Quantum Max Cut on a graph with 12 vertices and 18 edges

On 12 qubits, hᵢⱼ = (1 − SWAPᵢⱼ)/2 projects on a singlet. Bound the top eigenvalue λ of Σ hᵢⱼ over the 18 edges 1–2, 1–12, 2–3, 2–4, 3–4, 3–8, 4–5, 4–11, 5–6, 6–7, 6–8, 7–8, 7–12, 8–9, 9–10, 10–11, 10–12, 11–12.

Bounds are rounded outwards (lower ones down, upper ones up). Percentages come from the printed bounds, and the share of λ that the matching achieves is rounded down.

Any state's score bounds λ from below. A maximum cut, {1,3,5,7,9,11} | {2,4,6,8,10,12}, misses 2–4, 6–8, 10–12, and scores 15/2 as a product state. Singlets on the matching 1–12, 2–3, 4–11, 5–6, 7–8, 9–10 leave 1/4 on the other edges, and score 6 + 12/4 = 9.

From above, a star of d edges has Σh ≤ (d+1)/2, so the positive parts of 2⟨h⟩ − 1 form a fractional matching. Its dual, yᵢ + yⱼ ≥ 1 with y = 1 on {2,4,6,8,10,12} (0 elsewhere), gives λ ≤ (18 + 6)/2 = 12.

Squares of Hermitian operators are nonnegative, and expand by h² = h and {hᵢⱼ, hᵢₖ} = (hᵢⱼ + hᵢₖ − hⱼₖ)/2. Images are under the 3 symmetries generated by (1 5 9)(2 6 10)(3 7 11)(4 8 12).
  (4 − 3h₁,₂ − 2h₂,₃ − h₂,₄)² = 16 − 10.5h₁,₂ − 8h₂,₃ − 4.5h₂,₄ − 3h₁,₃ − 1.5h₁,₄ − h₃,₄, weight 12, 3 images
  (6 − 3(h₁,₁₂ + h₇,₁₂) − h₁₀,₁₂ − 2h₁₁,₁₂)² = 36 − 18(h₁,₁₂ + h₇,₁₂) − 7h₁₀,₁₂ − 13h₁₁,₁₂ − 4.5h₁,₇ − 1.5(h₁,₁₀ + h₇,₁₀) − 3(h₁,₁₁ + h₇,₁₁) − h₁₀,₁₁, weight 7, 3 images
  (3 − 2(h₂,₃ + h₂,₄ + h₃,₄))² = 9 − 6(h₂,₃ + h₂,₄ + h₃,₄), weight 4, 3 images
The weighted sum is ≥ 0, with constant 3×12×16 + 3×7×36 + 3×4×9 = 1440. Dropping non-edges, each coefficient of −h should reach 127:
  1–2, 5–6, 9–10: 12×10.5 = 126, short by 1 each
  1–12, 4–5, 8–9: 7×18 = 126, short by 1 each
  2–3, 6–7, 10–11: 12×8 + 7×1 + 4×6 = 127
  2–4, 6–8, 10–12: 12×4.5 + 7×7 + 4×6 = 127
  3–4, 7–8, 11–12: 12×1 + 7×13 + 4×6 = 127
  3–8, 4–11, 7–12: 7×18 = 126, short by 1 each
Since h ≤ 1, λ ≤ (1440 + 9)/127 < 11.4095.

Diagonalization certifies 10.21051 ≤ λ ≤ 10.21052. Measured from the lower end, the stars are 18% off and these squares 12%. At level k of a hierarchy, a semidefinite program finds the best sum of squares of degree-k polynomials in Paulis or swaps:
  Pauli level 1 (22 moments): λ ≤ 13.9060, 36% off
  swap level 1 (517 moments, 0.2 s): λ ≤ 10.5708, 3.5% off
  Pauli level 2 (517 moments, 0.5 s): λ ≤ 10.3156, 1.0% off
  swap level 1 plus products of two edges (2066 moments, 7 s): λ ≤ 10.21128, 0.0075% off

Uncertified ⟨h⟩ at swap level 1 (in brackets, the top eigenstate), for one edge of each symmetry class: 0.79 (0.86) on 1–2, 0.61 (0.55) on 1–12, 0.60 (0.53) on 2–3, 0.34 (0.20) on 2–4, 0.49 (0.55) on 3–4, 0.70 (0.72) on 3–8. The relaxation puts 12.009 on the 36 pairs within {1…8,12}, where a total spin ≥ 1/2 allows (9 − 1)(9 + 3)/8 = 12. That constraint with its symmetry images gains almost nothing.

Total spin 6 scores 0. For each lower total spin S, the top eigenvalue, and its bound from swap level 1 with ⟨hS²⟩ = S(S+1)⟨h⟩ imposed:
  S = 5, irrep [11,1], dimension 12 − 1 = 11: x/2 ≈ 2.866, where x² − 8x + 13 = 0; bound 2.981
  S = 4, irrep [10,2], dimension 66 − 12 = 54: 5.456; bound 5.761
  S = 3, irrep [9,3], dimension 220 − 66 = 154: 7.733; bound 7.964
  S = 2, irrep [8,4], dimension 495 − 220 = 275: 8.825; bound 9.400
  S = 1, irrep [7,5], dimension 792 − 495 = 297: 9.724; bound 10.300
  S = 0, irrep [6,6], dimension 924 − 792 = 132: 10.211; bound 10.518
Only S = 0 and 1 have bounds reaching λ.

By the printed squares alone, the matching achieves 9/11.4095 ≥ 78.8% of λ.